Exactly solvable pieces for the SU(5) Heisenberg model on the stacked honeycomb lattice, J = (1, 2/3)

SU(5) spins, each with five colours, sit on the infinite stacked honeycomb lattice (identical layers directly above each other). Its 3D cell has two sites (A1, A2), and A2(−1,0,0) is A2 shifted by (−1,0,0) cells. Each cell's five bonds form two symmetry classes:
class 1, J₁ = 1: A1–A2, A1–A2(−1,0,0), A1–A2(0,−1,0) (in a layer, making sheets)
class 2, J₂ = 2/3: A1–A1(0,0,1), A2–A2(0,0,1) (between layers, making chains)
H = Σ J Pᵢⱼ counts each bond once, and Pᵢⱼ swaps two sites' colours. Bound the ground-state energy per site, e.

Decimal bounds are rounded outwards (lower ones down, upper ones up). Gaps and percentages come from the printed numbers.

Let pₖ be the mean of ⟨P⟩ over class k. The classes have 3/2 and 1 bonds per site, so e = (3/2)p₁ + (2/3)p₂. An operator inequality on a small piece, averaged over its symmetry copies, constrains p₁ and p₂ in any state. Minimizing e under such constraints gives a lower bound. A piece's sites are numbered as listed. The sum C of all swaps within a set equals Σ (column − row) over the boxes of its Young diagram, which has at most five rows, and subsets' diagrams combine by the Littlewood–Richardson rule. Diagrams are given by row lengths, in the order of the C terms.

Single bonds allow −1 ≤ p₁, p₂ ≤ 1, so e ≥ −13/6, with the optimum p = (−1, −1).

Stars.
(a) On the five-arm star {A1, A2, A1(0,0,1), A1(0,0,−1), A2(−1,0,0), A2(0,−1,0)}, P₁₂+P₁₃+P₁₄+P₁₅+P₁₆ = C(1…6) − C(2…6) has minimum −4, at [2,1⁴] [2,1³] (C = −9, −5), and next −3, for example at [2,2,1,1] [2,2,1] (C = −5, −2). Its bonds 1–2, 1–5, 1–6 (class 1) and 1–3, 1–4 (class 2) give 3p₁ + 2p₂ ≥ −4, which the last optimum's −5 violates.
By p₁ ≥ −1 and (a), e = (1/2)p₁ + (1/3)(3p₁ + 2p₂) ≥ −1/2 − 4/3 = −11/6, now at p = (−1, −1/2).

Complete multipartite pieces gain nothing, as p = (−1, −1/2) still satisfies the one inequality kept for these pieces: 2p₁ + 2p₂ ≥ −4, from equal weights on the square {A1, A2(0,0,1), A2, A1(0,0,1)} (opposite corners first).

Trial states give upper bounds.
A group of n sites, antisymmetrized in n colours, has P = −1 inside. Between groups of n and m sites with s colours in common, ⟨P⟩ = s/(nm).
Colour {A1, A1(0,0,1), A2(0,−1,0), A2(0,−1,1)} with 1,2,3,4, {A2, A1(0,1,0), A2(0,0,−1), A1(0,1,−1)} with 1,2,4,5 and {A2(0,0,1), A1(0,1,1), A2(0,0,2), A1(0,1,2)} with 1,2,3,5, and repeat by (1,0,1), (1,−1,−2) and (1,−2,1). Then p₁ = (6 × (−1) + 12 × 3/16)/18 = −5/24 and p₂ = (6 × (−1) + 6 × 3/16)/12 = −13/32, so e ≤ −7/12 < −0.5833.
Colour {A1, A1(0,0,1), A2(0,−1,0), A2(0,0,1), A2(0,−1,1)} with 1,2,3,4,5 and {A2, A1(0,1,0), A1(0,0,−1), A2(0,0,−1), A1(0,1,−1)} with 1,2,3,4,5, and repeat by (1,0,0), (1,−2,1) and (0,1,2). Then p₁ = (6 × (−1) + 9 × 1/5)/15 = −7/25 and p₂ = (4 × (−1) + 6 × 1/5)/10 = −7/25, so e ≤ −91/150 < −0.6066.
Random colours have e = 13/30, and the second state gains 26/25 on that.

Each row keeps the pieces above it, except in the last column. Gaps run from the exact fractions above to the −91/150 of the second state, relative to that gain.
pieces added | inequalities kept for these pieces (the strongest for each left side) | e ≥ | gap | e ≥ from these and single bonds
single bonds | 4 | −2.1667 | 150% | −2.1667
stars | 7 | −1.8334 | 118% | −1.8334
complete multipartite pieces | 1 | −1.8334 | 118% | −2.1667
Of the inequalities kept in all rows together, six aren't printed above, as no bound in the table needs them.

So −1.8334 ≤ e ≤ −0.6066. The second state leaves slack 18/25 in p₁ ≥ −1 and 13/5 in (a). Multiplied by 1/2 and 1/3, that is 29% and 71% of the gap of 92/75. With e ≤ −91/150, single bonds and the lettered inequalities force p₁ ≤ 0.040.

Varying J₂ alone needs no new inequality. The bound is then a broken line:
J₂ | optimal p | e ≥
0 to 1 | (−1, −1/2) | −3/2 − (1/2)J₂
1 to 2 | (−2/3, −1) | −1 − J₂